Density-matrix bounds for LiAlH₂ as the orbital space grows

The model geometry is planar C2v, with these bond lengths in Å: Li–Al 2.65; each Al–H 1.62. Angle: H1–Al–H2 108°. H(M) is the Coulomb Hamiltonian of 6 electrons in the 3 highest filled orbitals of restricted Hartree–Fock/cc-pVDZ and the first M − 3 of their MP2 natural virtual orbitals, with 6 inner orbitals (4 a₁, 1 b₁, 1 b₂) kept full. This finite model is defined by its integrals in double precision, and its lower bounds say nothing about the continuum.

Orbitals (C2v labels; main atomic weights; outer means beyond the valence shells):
1 (a₁): σ(Al–H); Al 3s 47%, H 1s 46%
2 (b₂): σ(Al–H); H 1s 63%, Al 3p 36%
3 (a₁): σ(Li–Al); Al 3p 52%, Li 2s 24%
4 (b₁): π(Li–Al); Al 3p 60%, Li 2p 11%, non-valence 29%
5 (b₂): σ*(Al–H); Al 3p 56%, H 1s 29%, non-valence 10%
6 (a₁): σ*(Li–Al, Al–H); Al 3s 38%, Li 2s 26%, H 1s 26%
7 (a₁): σ*(Li–Al); Al 3p 36%, Li 2s 27%, non-valence 15%
8 (a₁): outer Al d
9 (b₂): outer
10 (b₁): partly outer
11 (a₂): outer Al d
12 (a₁), 13 (b₂): outer
14 (b₂): outer H p
15 (a₁): outer

E(M) is its lowest singlet eigenvalue, in millihartree (mEh) from the Hartree–Fock determinant Φ, at −250.4910 hartree. How tight are the lower bounds at M = 5, 6, 7, 9, 10, 13 and 15, and does a bound for one space hold in the next?

Energy bounds are rounded outwards (lower ones down, upper ones up), and the tabulated MP2, CCSD and CCSD(T) energies towards E. The gaps and percentages that follow come from the printed numbers.

⟨H⟩ is linear in the one- and two-electron density matrices (the moments), so its minimum under conditions that every state obeys is a lower bound, here certified in interval arithmetic. The minimizing moments are called the optimum. With annihilators a, occupations n = a†a and their total N, ⟨B†B⟩ ≥ 0 for any linear combination B of monomials aa (D), a†a† (Q) or a†a (G). For aaa (T1) or a†aa (T2), the three-electron terms cancel in ⟨B†B + BB†⟩ ≥ 0. The moments are spin-invariant, and obey the sum rules ⟨X(N − 6)⟩ = ⟨XS_z⟩ = 0 for X = 1 or a†a.

The MP2 occupations of orbitals 4 to 15 are 0.016, 0.016, 0.014, 0.0097, 0.0077, 0.0057, 0.0054, 0.0045, 0.0045, 0.0041, 0.0021, 0.0018. Full CI gives the trial states Ψ, which are numerically exact.
M | determinants | totally symmetric singlet functions | distinct moments | E ≤
5 | C(5,3)² = 100 | 18 | 70 | −19.1179
6 | C(6,3)² = 400 | 56 | 135 | −29.4965
7 | C(7,3)² = 1,225 | 152 | 245 | −41.4862
9 | C(9,3)² = 7,056 | 782 | 648 | −54.724
10 | C(10,3)² = 14,400 | 1,338 | 821 | −58.460
13 | C(13,3)² = 81,796 | 6,746 | 2,102 | −85.87
15 | C(15,3)² = 207,025 | 16,683 | 3,795 | −94.64

Lower bounds, each with its gap over the correlation energy −E(M) and its seconds (– was not run):
M | DQ | DQG | DQG+T1 | DQG+T1+T2
5 | −21.32 (12%, 0.02) | −19.320 (1.1%, 0.04) | −19.1587 (0.21%, 0.05) | −19.1187 (0.0042%, 0.1)
6 | −49.9 (69%, 0.03) | −32.00 (8.5%, 0.05) | −30.010 (1.7%, 0.08) | −29.5096 (0.044%, 0.3)
7 | −87.1 (110%, 0.04) | −49.82 (20%, 0.08) | −43.158 (4.0%, 0.2) | −41.5487 (0.15%, 0.7)
9 | −187.0 (242%, 0.2) | −68.27 (25%, 0.3) | −61.53 (12%, 0.6) | −55.003 (0.51%, 5.2)
10 | −228.3 (291%, 0.3) | −74.27 (27%, 0.4) | −68.43 (17%, 1.3) | −58.829 (0.63%, 11)
13 | −312 (263%, 3.2) | −98.83 (15%, 4.0) | −95.85 (12%, 10) | –
15 | −333 (252%, 15) | −105.67 (12%, 17) | – | –

At M = 5 (moments are uncertified), the DQG optimum violates T1, for example on orbitals 2 [σ(Al–H)], 3 [σ(Li–Al)], 4 [π(Li–Al)] and 5 [σ*(Al–H)]. Take B₁ = a₅↑a₄↓a₄↑, B₂ = a₅↑a₃↓a₃↑ and B₃ = a₅↑a₂↓a₂↑ (braces are anticommutators).
rounded mean of | Ψ | DQG
{B₁†, B₁} = n₄↑n₄↓n₅↑ + (1−n₄↑)(1−n₄↓)(1−n₅↑) = 1 − n₄↑ − n₄↓ − n₅↑ + n₄↑n₄↓ + n₄↑n₅↑ + n₄↓n₅↑ | 0.9620 | 0.9639
{B₂†, B₂} = n₃↑n₃↓n₅↑ + (1−n₃↑)(1−n₃↓)(1−n₅↑) | 0.0266 | 0.0253
{B₃†, B₃} = n₂↑n₂↓n₅↑ + (1−n₂↑)(1−n₂↓)(1−n₅↑) | 0.0061 | 0.0058
{B₁†, B₂} = [n₅↑ + (1−n₅↑)]a†₄↑a†₄↓a₃↓a₃↑ = a†₄↑a†₄↓a₃↓a₃↑ | −0.1535 | −0.1558
{B₁†, B₃} = [n₅↑ + (1−n₅↑)]a†₄↑a†₄↓a₂↓a₂↑ = a†₄↑a†₄↓a₂↓a₂↑ | −0.0020 | −0.0019
{B₂†, B₃} = [n₅↑ + (1−n₅↑)]a†₃↑a†₃↓a₂↓a₂↑ = a†₃↑a†₃↓a₂↓a₂↑ | 0.0033 | 0.0034
For B = B₁ + 6B₂ − 3B₃, the last column gives ⟨B†B + BB†⟩ = 0.9639 + 36×0.0253 + 9×0.0058 − 12×0.1558 + 6×0.0019 − 36×0.0034 = −0.0537, against 0.0257 in Ψ. Alone, this 3×3 block gives E ≥ −19.2933, closing 13% of the gap.

At M = 5, the DQG optimum violates T2, for example on orbitals 1, 2 [σ(Al–H)], 3 [σ(Li–Al)] and 4 [π(Li–Al)]. Take B₁ = a†₄↓a₂↑a₁↓, B₂ = a†₄↓a₃↓a₂↑, B₃ = a†₃↑a₄↑a₂↑ and B₄ = a†₂↓a₄↑a₃↓, with {B₁†, B₄} = 0.
rounded mean of | Ψ | DQG
{B₁†, B₁} = n₁↓n₂↑(1−n₄↓) + (1−n₁↓)(1−n₂↑)n₄↓ = n₄↓ + n₁↓n₂↑ − n₁↓n₄↓ − n₂↑n₄↓ | 0.9674 | 0.9681
{B₂†, B₂} = n₂↑n₃↓(1−n₄↓) + (1−n₂↑)(1−n₃↓)n₄↓ | 0.9626 | 0.9643
{B₃†, B₃} = n₂↑(1−n₃↑)n₄↑ + (1−n₂↑)n₃↑(1−n₄↑) | 0.0288 | 0.0273
{B₄†, B₄} = (1−n₂↓)n₃↓n₄↑ + n₂↓(1−n₃↓)(1−n₄↑) | 0.0054 | 0.0057
{B₁†, B₂} = −[n₂↑(1−n₄↓) − (1−n₂↑)n₄↓]a†₁↓a₃↓ = −(n₂↑ − n₄↓)a†₁↓a₃↓ | −0.0012 | −0.0004
{B₁†, B₃} = [n₂↑ + (1−n₂↑)]a†₁↓a†₃↑a₄↓a₄↑ = a†₁↓a†₃↑a₄↓a₄↑ | −0.0504 | −0.0496
{B₂†, B₃} = [n₂↑ + (1−n₂↑)]a†₃↑a†₃↓a₄↓a₄↑ = a†₃↑a†₃↓a₄↓a₄↑ | −0.1535 | −0.1558
{B₂†, B₄} = [n₃↓ + (1−n₃↓)]a†₂↑a†₂↓a₄↓a₄↑ = a†₂↑a†₂↓a₄↓a₄↑ | −0.0020 | −0.0019
{B₃†, B₄} = [n₄↑ + (1−n₄↑)]a†₂↑a†₂↓a₃↓a₃↑ = a†₂↑a†₂↓a₃↓a₃↑ | 0.0033 | 0.0034
For B = B₁ + 2B₂ + 13B₃ − 5B₄, the last column gives ⟨B†B + BB†⟩ = 0.9681 + 4×0.9643 + 169×0.0273 + 25×0.0057 − 4×0.0004 − 26×0.0496 − 52×0.1558 + 20×0.0019 − 130×0.0034 = −0.2153, against 0.1338 in Ψ. Alone, this 4×4 block gives E ≥ −19.2811, closing 19% of the gap.

At M = 6, the DQG optimum violates T1, for example on orbitals 1 [σ(Al–H)], 3 [σ(Li–Al)], 4 [π(Li–Al)] and 5 [σ*(Al–H)]. Take B₁ = a₅↑a₄↑a₁↓ and B₂ = a₅↑a₄↑a₃↓.
rounded mean of | Ψ | DQG
{B₁†, B₁} = n₁↓n₄↑n₅↑ + (1−n₁↓)(1−n₄↑)(1−n₅↑) = 1 − n₁↓ − n₄↑ − n₅↑ + n₁↓n₄↑ + n₁↓n₅↑ + n₄↑n₅↑ | 0.0019 | 0.0031
{B₂†, B₂} = n₃↓n₄↑n₅↑ + (1−n₃↓)(1−n₄↑)(1−n₅↑) | 0.0022 | 0.0013
{B₁†, B₂} = [n₄↑n₅↑ − (1−n₄↑)(1−n₅↑)]a†₁↓a₃↓ = −(1 − n₄↑ − n₅↑)a†₁↓a₃↓ | 0.0010 | 0.0041
In the last column the cross term's size exceeds the Cauchy–Schwarz limit √(0.0031×0.0013) = 0.0020. For B = B₁ − B₂, ⟨B†B + BB†⟩ = 0.0031 + 0.0013 − 2×0.0041 = −0.0038, against 0.0021 in Ψ. Alone, this 2×2 block gives E ≥ −31.81, closing 7.6% of the gap.

At M = 6, the DQG optimum violates T2, for example on orbitals 2 [σ(Al–H)], 3 [σ(Li–Al)] and 4 [π(Li–Al)]. Take B₁ = a†₄↓a₃↑a₂↑, B₂ = a†₃↓a₄↑a₂↑ and B₃ = a†₂↓a₄↑a₃↑.
rounded mean of | Ψ | DQG
{B₁†, B₁} = n₂↑n₃↑(1−n₄↓) + (1−n₂↑)(1−n₃↑)n₄↓ = n₄↓ + n₂↑n₃↑ − n₂↑n₄↓ − n₃↑n₄↓ | 0.9561 | 0.9579
{B₂†, B₂} = n₂↑(1−n₃↓)n₄↑ + (1−n₂↑)n₃↓(1−n₄↑) | 0.0327 | 0.0309
{B₃†, B₃} = (1−n₂↓)n₃↑n₄↑ + n₂↓(1−n₃↑)(1−n₄↑) | 0.0067 | 0.0028
{B₁†, B₂} = −[n₂↑ + (1−n₂↑)]a†₃↑a†₃↓a₄↓a₄↑ = −a†₃↑a†₃↓a₄↓a₄↑ | 0.1514 | 0.1592
{B₁†, B₃} = [n₃↑ + (1−n₃↑)]a†₂↑a†₂↓a₄↓a₄↑ = a†₂↑a†₂↓a₄↓a₄↑ | −0.0017 | 0.0083
{B₂†, B₃} = −[n₄↑ + (1−n₄↑)]a†₂↑a†₂↓a₃↓a₃↑ = −a†₂↑a†₂↓a₃↓a₃↑ | −0.0053 | −0.0048
For B = B₁ − 5B₂ − 6B₃, the last column gives ⟨B†B + BB†⟩ = 0.9579 + 25×0.0309 + 36×0.0028 − 10×0.1592 − 12×0.0083 − 60×0.0048 = −0.1484, against 0.2032 in Ψ. Alone, this 3×3 block gives E ≥ −31.89, closing 4.4% of the gap.

The best bounds enclose the fall in E at each step. The last two columns name the first trial state that lies below the smaller space's lower bound.
step | at least | at most | undercuts DQG | undercuts DQ
5 → 6 | −19.1187 − (−29.4965) = 10.3778 | −19.1179 − (−29.5096) = 10.3917 | M = 6 | M = 6
6 → 7 | −29.5096 − (−41.4862) = 11.9766 | −29.4965 − (−41.5487) = 12.0522 | M = 7 | M = 9
7 → 9 | −41.5487 − (−54.724) = 13.1753 | −41.4862 − (−55.003) = 13.5168 | M = 9 | M = 15
9 → 10 | −55.003 − (−58.460) = 3.457 | −54.724 − (−58.829) = 4.105 | M = 13 | none here
10 → 13 | −58.829 − (−85.87) = 27.041 | −58.460 − (−95.85) = 37.39 | M = 13 | none here
13 → 15 | −95.85 − (−94.64) = −1.21, but 0 since the spaces are nested | −85.87 − (−105.67) = 19.8 | none here | none here
So a bound does not carry over: the best one for M = 5, 6, 7, 9 or 10 is provably false in the next space.

Floating-point approximations, and the side of E(M) on which the bounds put them:
M | MP2 | CCSD | CCSD(T)
5 | −10.8 above | −19.096 above | −19.1043 above
6 | −18.4 above | −29.437 above | −29.462 above
7 | −25.9 above | −41.25 above | −41.388 above
9 | −37.0 above | −54.11 above | −54.52 above
10 | −40.5 above | −57.72 above | −58.22 above
13 | −59.8 above | −85.01 above | −85.62 above
15 | −66.6 above | −93.65 above | −94.37 above
With all 33 virtual orbitals, MP2 gives −77.9.